Weighted cluster bounds for the extended Hubbard model on a chain with triangles, four-rings and six sites per cell at n = 1

Spin-½ electrons move on an infinite one-dimensional lattice with sites A, B, C, D, E and F in each cell. Each cell's bonds, with the far end's cell offset in brackets, are of four types:
  α: A–D
  β: B–C, E–F
  γ: B–F, C–E
  δ: C–D, D–E, B–D(1), F–D(1)
Coordination numbers are 1 for A, 3 for B, C, E and F, and 5 for D.

  H = Σ_bonds [−t T_ij + V q_i q_j] + Σ_sites (U/2) q_i²,

with T_ij = Σ_σ (c†_iσ c_jσ + h.c.) and q_i = n_i − 1. Here t = 1, V = 2 and U = 6. There is n = 1 electron per site, and e is the ground-state energy per site. How well do clusters of 2 to 8 sites bound e from below?

Bounds are rounded outwards (lower ones down, upper ones up), and levels are rounded down unless marked “about”. Unless stated otherwise, gaps and percentages come from the printed numbers.

Single bonds. Sharing each site's terms equally among its bonds writes H as a sum of two-site operators h.
  α, 1 per cell (1 = A, 2 = D): h = −T_12 + 2 q_1 q_2 + 3 q_1² + 0.6 q_2². With N = 0 to 4 electrons the lowest levels are 5.6, 1.8 − 0.2√61 ≥ 0.2379, 0.8 − 0.4√29 ≥ −1.3541, 1.8 − 0.2√61 ≥ 0.2379 and 5.6.
  β, 2 per cell (1 = B, 2 = C): h = −T_12 + 2 q_1 q_2 + (q_1² + q_2²). The levels are 4, 0, −2, 0 and 4.
  γ, 2 per cell (1 = B, 2 = F): the same h as β.
  δ, 4 per cell (1 = C, 2 = D): h = −T_12 + 2 q_1 q_2 + q_1² + 0.6 q_2². The levels are 3.6, 0.8 − 0.2√26 ≥ −0.2199, −0.2 − 0.2√101 ≥ −2.2100, 0.8 − 0.2√26 ≥ −0.2199 and 3.6.
The minima add, so e ≥ [−1.3541 + 2 × (−2) + 2 × (−2) + 4 × (−2.21)]/6 ≥ −3.0324.

Upper bounds come from trial states. Uncorrelated sites, filled at random so as to minimize just the on-site terms, have energy 0. A Hartree–Fock state (local spins up to 0.44, a net spin of 0.10 per site) gives e ≤ −0.5298. Matrix-product states of bond dimension 16, 40 and 100 give e ≤ −0.6203, −0.6394 and −0.6412. A gap is the distance from a lower bound to −0.6412, relative to the energy 0.6412 gained over the uncorrelated sites.

Anderson's clusters. Averaging a ground state over the lattice's symmetries keeps its energy and gives equivalent terms equal means. The equivalent sites are B ~ C ~ E ~ F. So if a cluster operator h has the same total coefficient, for each type of term, as one cell of H − μ Σ q_i, then 6e = ⟨h⟩, which is at least the lowest level λ of h over all sectors of particle number and Sᶻ. Each bound has its own best μ, and a cluster's means refer to a mixture of the lowest states of h with the right density. Several clusters (I, II, …) may share h, and then their λ add. In equal sharing, each of them counts once for every symmetric copy that it has per cell. The table gives the lower bound on e when each total is shared equally, and when the shares are optimized. Sites are named by position, so B1 is site B of cell 1.
row | sites | shape | bonds | largest sector | equal weights | optimized | gap | seconds
(a) | B0 F0 D1; A0 C0 D0; B0 C0 E0 | triangle; path; path | 1γ 2δ; 1α 1δ; 1β 1γ | 9 | −1.7856 | −1.4411 | 125% | 0.3
(b) | A0 C0 D0; B0 C0 E0 | path; path | 1α 1δ; 1β 1γ | 9 | −2.2478 | −2.1224 | 231% | 0.1
(c) | A0 C0 D0 E0; B0 C0 E0 F0 | triangle, one dangling site; 4-ring | 1α 1γ 2δ; 2β 2γ | 36 | −1.3164 | −1.2776 | 99% | 0.2
(d) | B0 C0 D0 E0; A0 C0 D0 E0 | triangle, one dangling site; triangle, one dangling site | 1β 1γ 2δ; 1α 1γ 2δ | 36 | −1.2987 | −0.9666 | 51% | 0.4
(e) | A0 B0 C0 D0 E0 | triangle, two dangling sites | 1α 1β 1γ 2δ | 100 | −1.1028 | −0.9382 | 46% | 0.3
(f) | A0 B0 C0 D0 E0 F0 | triangle, 4-ring, one dangling site | 1α 2β 2γ 2δ | 400 | −1.0020 | −0.8319 | 30% | 0.5
(g) | A0 B0 C0 D0 E0 F0 D1 | two triangles, 4-ring, one dangling site | 1α 2β 2γ 4δ | 1225 | −0.8088 | −0.7904 | 23% | 1
(h) | A0 B0 C0 D0 E0 F0 A1 D1 | two triangles, 4-ring, two dangling sites | 2α 2β 2γ 4δ | 4900 | −0.7801 | −0.7801 | 22% | 3

Number the sites as listed, from 1. Row (b) has bonds α 13, δ 23 in I and β 12, γ 23 in II. Its optimized weights, at μ = 0, round to
  h on I = −T_13 − 4 T_23 + 3 q_1² + 4.91 q_2² + 3 q_3² + 2 q_1 q_3 + 8 q_2 q_3.
  h on II = −2 T_12 − 2 T_23 + 1.34 q_1² + 4.41 q_2² + 1.34 q_3² + 4 q_1 q_2 + 4 q_2 q_3.
With 0, 1, 2, … electrons the lowest levels are about 20.91, 3.91, −5.52, −8.149, −5.52, 3.91, 20.91 on I; 15.09, 1.69, −4.586, −4.585, −4.586, 1.69, 15.09 on II. The proved minima give e ≥ [−8.1486 − 4.5865]/6 ≥ −2.1226. A separate certificate, not shown, has less rounded coefficients, and its own minima over all particle numbers give −2.1224.

Row (e) has bonds α 14, β 23, γ 35, δ 34 45. Its optimized weights, at μ = −0.03, round to
  h = −T_14 − 2 T_23 − 2 T_35 − 2.69 T_34 − 1.31 T_45 + 3 q_1² + 0.82 q_2² + 10.63 q_3² + 0.55 q_5² + 3 q_4² + 2 q_1 q_4 + 4 q_2 q_3 + 4 q_3 q_5 + 6.77 q_3 q_4 + 1.23 q_4 q_5 + 0.03 q_1 + 0.68 q_2 + 0.05 q_3 − 0.61 q_5 + 0.03 q_4.
The levels are about 35.82, 9.49, −1.13, −5.22, −5.622, −5.629, −5.597, −4.07, 0.08, 9.85, 36.18. The proved minimum gives e ≥ −5.6290/6 ≥ −0.9382.

Row (f) has bonds α 14, β 23 56, γ 26 35, δ 34 45. Its optimized weights, at μ = −0.06, round to
  h = −T_14 − 2(T_23 + T_56)/2 − 0.57 T_26 − 1.43 T_35 − 4(T_34 + T_45)/2 + 3 q_1² + 0.85(q_2² + q_6²)/2 + 11.15(q_3² + q_5²)/2 + 3 q_4² + 2 q_1 q_4 + 4(q_2 q_3 + q_5 q_6)/2 − 0.75 q_2 q_6 + 4.75 q_3 q_5 + 8(q_3 q_4 + q_4 q_5)/2 + 0.06 q_1 + 0.52(q_2 + q_6)/2 − 0.28(q_3 + q_5)/2 + 0.06 q_4.
The levels are about 35.64, 16.40, 2.98, −1.68, −4.975, −4.987, −4.995, −4.996, −3.58, −0.54, 6.14, 18.68, 36.36. The proved minimum gives e ≥ −4.9964/6 ≥ −0.8328. A separate certificate with less rounded coefficients gives −0.8319.

Row (g) has bonds α 14, β 23 56, γ 26 35, δ 27 34 45 67. In its certificate, at μ = −0.55, h is the sum over rows of the coefficient times the average of the operators.
operators | equal share | mean at equal shares (uncertified) | optimized coefficient, rounded
T_ij on γ bonds, total −2:
  T_26 | 1/2 | 0.30 | −0.87
  T_35 | 1/2 | 0.68 | −1.13
T_ij on δ bonds, total −4:
  T_27, T_67 | 1/2 | 1.12 | −0.96
  T_34, T_45 | 1/2 | 0.75 | −3.04
q_i² on B, C, E and F, total 12:
  q_2², q_6² | 1/2 | 0.26 | 4.67
  q_3², q_5² | 1/2 | 0.25 | 7.33
q_i² on D, total 3:
  q_4² | 1/2 | 0.34 | 2.62
  q_7² | 1/2 | 0.32 | 0.38
q_i q_j on γ bonds, total 4:
  q_2 q_6 | 1/2 | −0.03 | 1.62
  q_3 q_5 | 1/2 | −0.07 | 2.38
q_i q_j on δ bonds, total 8:
  q_2 q_7, q_6 q_7 | 1/2 | −0.15 | 2.64
  q_3 q_4, q_4 q_5 | 1/2 | −0.09 | 5.36
q_i on B, C, E and F, total 2.2:
  q_2, q_6 | 1/2 | 0.003 | 1.11
  q_3, q_5 | 1/2 | −0.004 | 1.09
q_i on D, total 0.55:
  q_4 | 1/2 | 0.03 | 0.49
  q_7 | 1/2 | −0.03 | 0.06
The terms that leave no choice add −T_14 − 2(T_23 + T_56)/2 + 3 q_1² + 2 q_1 q_4 + 4(q_2 q_3 + q_5 q_6)/2 + 0.55 q_1.
The levels are about 32.70, 19.80, 10.13, 3.79, −0.55, −3.33, −4.737, −4.743, −4.03, −1.57, 2.17, 8.41, 16.18, 26.65, 39.30. The proved minimum gives e ≥ −4.7426/6 ≥ −0.7905. A separate certificate with less rounded coefficients gives −0.7904. Equal weights let ⟨T_35⟩ exceed ⟨T_26⟩ by 0.38, and the optimum brings both to about 0.19.

Reweighting (g) gains 0.0184, or 11% of its gap at equal weights. By the unrounded bounds of separate runs, reweighting only T_ij gives 38% of that gain, only q_i q_j gives 12%, only q_i gives 5% and only q_i² gives 3%. Reweighting all but T_ij gives 56%, all but q_i q_j gives 93%, all but q_i gives 86% and all but q_i² gives 57%.

The gap 0.1492 of (g) splits among the terms of H by the difference of their uncertified means:
term | coefficient per site | mean in the bound | in the best trial state | part of the gap
T_ij on α bonds | −1/6 | 0.607 | 1.136 | −0.088
T_ij on β bonds | −1/3 | 1.014 | 0.983 | 0.010
T_ij on γ bonds | −1/3 | 0.188 | 0.513 | −0.108
T_ij on δ bonds | −2/3 | 1.120 | 0.518 | 0.401
q_i² on A | 0.5 | 0.067 | 0.134 | 0.034
q_i² on B, C, E and F | 2 | 0.272 | 0.186 | −0.172
q_i² on D | 0.5 | 0.359 | 0.282 | −0.039
q_i q_j on α bonds | 1/3 | −0.048 | −0.109 | −0.020
q_i q_j on β bonds | 2/3 | −0.113 | −0.089 | 0.016
q_i q_j on γ bonds | 2/3 | −0.023 | −0.042 | −0.013
q_i q_j on δ bonds | 4/3 | −0.144 | −0.048 | 0.128

Result: −0.7801 ≤ e ≤ −0.6412, a gap of 22%. The lower bound comes from row (h), by a separate certificate that is not shown. The best mean-field energy found, −0.5298, is too high by 0.1114 to 0.2503.